Testing seven moments of three qubits

X, Y, Z are Pauli matrices. Does any state have these means?
  (a) ⟨X₃⟩ = 0.4, ⟨X₁Z₂⟩ = 0, ⟨Y₁Y₂⟩ = −0.1, ⟨Z₁Z₃⟩ = −0.9, ⟨X₁Y₂Y₃⟩ = 0.4, ⟨Y₁Y₂X₃⟩ = −0.1, ⟨Y₁Z₂Y₃⟩ = −0.3
  (b) ⟨X₃⟩ = −0.5, ⟨X₁Z₂⟩ = 0.1, ⟨Y₁Y₂⟩ = 0.8, ⟨Z₁Z₃⟩ = −0.3, ⟨X₁Y₂Y₃⟩ = −0.2, ⟨Y₁Y₂X₃⟩ = 0.1, ⟨Y₁Z₂Y₃⟩ = 0.3
  (c) ⟨X₃⟩ = 0.3, ⟨X₁Z₂⟩ = −0.5, ⟨Y₁Y₂⟩ = −0.9, ⟨Z₁Z₃⟩ = 0, ⟨X₁Y₂Y₃⟩ = 0.6, ⟨Y₁Y₂X₃⟩ = −0.2, ⟨Y₁Z₂Y₃⟩ = −0.3
  (d) ⟨X₃⟩ = 0.5, ⟨X₁Z₂⟩ = 0.5, ⟨Y₁Y₂⟩ = 0.1, ⟨Z₁Z₃⟩ = 0, ⟨X₁Y₂Y₃⟩ = 0.7, ⟨Y₁Y₂X₃⟩ = 0.1, ⟨Y₁Z₂Y₃⟩ = −0.5

(a) For A = x₁·iY₁X₂ + x₂·iZ₁Y₂ + x₃·iY₂Z₃ + x₄·Y₁Y₃ + x₅·Y₂Y₃ with real x, every state has ⟨A†A⟩ = xᵀMx ≥ 0. Here Mᵢⱼ is the real part of ⟨Oᵢ†Oⱼ⟩, for the operators O in A:
  M₁₁ = 1; M₁₂ = −⟨X₁Z₂⟩; M₁₃ = 0; M₁₄ = 0; M₁₅ = ⟨Y₁Z₂Y₃⟩
  M₂₂ = 1; M₂₃ = ⟨Z₁Z₃⟩; M₂₄ = −⟨X₁Y₂Y₃⟩; M₂₅ = 0
  M₃₃ = 1; M₃₄ = −⟨Y₁Y₂X₃⟩; M₃₅ = −⟨X₃⟩
  M₄₄ = 1; M₄₅ = ⟨Y₁Y₂⟩
  M₅₅ = 1
With the given numbers, M = [[1, 0, 0, 0, −0.3], [0, 1, −0.9, −0.4, 0], [0, −0.9, 1, 0.1, −0.4], [0, −0.4, 0.1, 1, −0.1], [−0.3, 0, −0.4, −0.1, 1]]. No principal 2 × 2 minor is negative. Completing squares,
  10xᵀMx = (1/10)(10x₁ − 3x₅)² + (1/10)(10x₂ − 9x₃ − 4x₄)² + (1/190)(19x₃ − 26x₄ − 40x₅)² + (3/8170)(−410x₄ + 43x₅)² − (2446/43)x₄².

The squared forms are independent, so a negative coefficient makes xᵀMx negative for some x, and no state has these means. For example, A = 2iZ₁Y₂ + 2iY₂Z₃ + Y₁Y₃ + Y₂Y₃ demands 10 + 8⟨Z₁Z₃⟩ − 4⟨X₁Y₂Y₃⟩ − 4⟨Y₁Y₂X₃⟩ − 4⟨X₃⟩ + 2⟨Y₁Y₂⟩ ≥ 0, but 10 + 8·(−0.9) − 4·0.4 − 4·(−0.1) − 4·0.4 + 2·(−0.1) = −0.2.

(b) With the given numbers, M = [[1, −0.1, 0, 0, 0.3], [−0.1, 1, −0.3, 0.2, 0], [0, −0.3, 1, −0.1, 0.5], [0, 0.2, −0.1, 1, 0.8], [0.3, 0, 0.5, 0.8, 1]]. Completing squares,
  10xᵀMx = (1/10)(10x₁ − x₂ + 3x₅)² + (1/10)(−3x₂ + 10x₃ − x₄ + 5x₅)² + (1/660)(18x₂ + 85x₄ + 66x₅)² + (1/6435)(234x₂ − 17x₄)² − (511/468)x₄².

No state has these means: A = iY₁X₂ + 2iY₂Z₃ + 2Y₁Y₃ − 3Y₂Y₃ demands 18 − 6⟨Y₁Z₂Y₃⟩ − 8⟨Y₁Y₂X₃⟩ + 12⟨X₃⟩ − 12⟨Y₁Y₂⟩ ≥ 0, but 18 − 6·0.3 − 8·0.1 + 12·(−0.5) − 12·0.8 = −0.2.

(c) With the given numbers, M = [[1, 0.5, 0, 0, −0.3], [0.5, 1, 0, −0.6, 0], [0, 0, 1, 0.2, −0.3], [0, −0.6, 0.2, 1, −0.9], [−0.3, 0, −0.3, −0.9, 1]]. Completing squares,
  10xᵀMx = (1/10)(10x₁ + 5x₂ − 3x₅)² + (3/10)(5x₂ − 4x₄ + x₅)² + (1/10)(10x₃ + 2x₄ − 3x₅)² + (6/5)(2x₄ − 3x₅)² − (29/10)x₅².

No state has these means: A = iZ₁Y₂ + 2Y₁Y₃ + 2Y₂Y₃ demands 9 − 4⟨X₁Y₂Y₃⟩ + 8⟨Y₁Y₂⟩ ≥ 0, but 9 − 4·0.6 + 8·(−0.9) = −0.6.

(d) With the given numbers, M = [[1, −0.5, 0, 0, −0.5], [−0.5, 1, 0, −0.7, 0], [0, 0, 1, −0.1, −0.5], [0, −0.7, −0.1, 1, 0.1], [−0.5, 0, −0.5, 0.1, 1]]. Completing squares,
  10xᵀMx = (5/2)(2x₁ − x₂ − x₅)² + (1/10)(10x₃ − x₄ − 5x₅)² + (1/20)(−5x₂ + x₄ + 10x₅)² + (1/100)(25x₂ − 27x₄)² + (64/25)x₄².

No square has a negative coefficient, which proves nothing by itself. But the means are those of |↑↑↑⟩ + 2|↑↓↑⟩ + 3|↑↓↓⟩ − |↓↑↑⟩ + |↓↑↓⟩ − 2|↓↓↓⟩ (with Z = 1 on ↑), of squared norm 20.